Frustrating spins 1/2 on an offset stack of two triangles

All 6 sites have spin s = 1/2. H = Σ J Sᵢ·Sⱼ over 9 bonds:
J = 3 on 2–4, 3–5
J = 2 on 1–2, 2–3, 4–5, 5–6
J = x on 1–3, 3–4, 4–6
As x rises from 0, bound the first point x* at which the ground state's total spin changes.

Bounds are rounded outwards (lower ones down, upper ones up), and the intercepts and slopes of the states' lines are rounded up. Percentages come from the printed bounds.

Write H = A + xB. For x ≤ 0, Lieb–Mattis applies to the sublattices {1,3,4,6} and {2,5}, of spins 4×1/2 = 2 and 2×1/2 = 1, so S = 1. Let E be the lowest energy with S = 1, and F that of the other 3 sectors. Certified diagonalization (<0.1 s) gives, at x = 0:
S | multiplets | energy ≥ | slope ⟨B⟩ ≤
0 | 5 | −5.376 | −0.026
1 | 9 | −5.834 | 0.605
2 | 5 | −2.180 | 0.652
3 | 1 | 3.499 | 0.751

Split B into solvable pieces, with S(…) summing spins:
  0.5 S₃·S(1,4) ≥ −0.5×(1/2)×(1 + 1) = −0.5; likewise S₄·S(3,6)
  0.5 S₁·S₃ ≥ −0.5×(1/2)×(1/2 + 1) = −0.375; likewise S₄·S₆
Pairs in several pieces get their full J: 2×0.5 = 1 on 1–3, 3–4 (and pairs equivalent by symmetry). So B ≥ −2×0.5 − 2×0.375 = −1.75. By Weyl, F ≥ −5.376 − 1.75x while E's state at x = 0 gives E ≤ −5.833 + 0.605x, so x* ≥ 0.457/2.355 ≥ 0.194.

E and F are concave, so they lie above their chords and below their states' lines ⟨A⟩ + x⟨B⟩. The spin holds while one of E's lines is under F's chords, and has changed once one of F's lines is under E's chords. A coarse scan first finds the spin changed at x = 1, so start there.
x = 1: E ≥ −5.304 with line −5.719 + 0.417x, and F ≥ −5.65 (S = 0) with line −5.11 − 0.539x.
  −5.833 + 0.605x minus F's chord is −0.457 at 0 and 0.422 at 1, so x* ≥ 1×0.457/0.879 ≥ 0.51.
  −5.11 − 0.539x minus E's chord is 0.724 at 0 and −0.345 at 1, so x* ≤ 1×0.724/1.069 ≤ 0.68.
x = 0.6: E ≥ −5.493 with line −5.805 + 0.522x, and F ≥ −5.477 (S = 0) with line −5.282 − 0.324x.
  [0, 0.6] is safe: at worst, at 0.6, −5.491 < −5.477.
  −5.805 + 0.522x minus F's chord is −0.0148 at 0.6 and 0.367 at 1, so x* ≥ 0.6 + 0.4×0.0148/0.3818 ≥ 0.6155.
  −5.282 − 0.324x minus E's chord is 0.0166 at 0.6 and −0.302 at 1, so x* ≤ 0.6 + 0.4×0.0166/0.3186 ≤ 0.6209.
x = 0.625: E ≥ −5.4797 with line −5.8022 + 0.5162x, and F ≥ −5.4851 (S = 0) with line −5.2738 − 0.3379x.
  −5.8022 + 0.5162x minus F's chord is −0.01548 at 0.6 and 0.005525 at 0.625, so x* ≥ 0.6 + 0.025×0.01548/0.021005 ≥ 0.6184.
  −5.2738 − 0.3379x minus E's chord is 0.01646 at 0.6 and −0.0052875 at 0.625, so x* ≤ 0.6 + 0.025×0.01646/0.0217475 ≤ 0.6190.

So 0.6184 ≤ x* ≤ 0.6190. The width is 0.097% of the lower end, and Weyl's bound reached 31% of that end. To first order in x, S = 0 would cross at (−5.376 + 5.834)/(0.605 + 0.026) ≈ 0.726. Classical spins start to cant near 0.857. Further diagonalization finds a ground state with S = 0 at x = 0.621, 1, 2, 3, 4, 6, 10 and 20.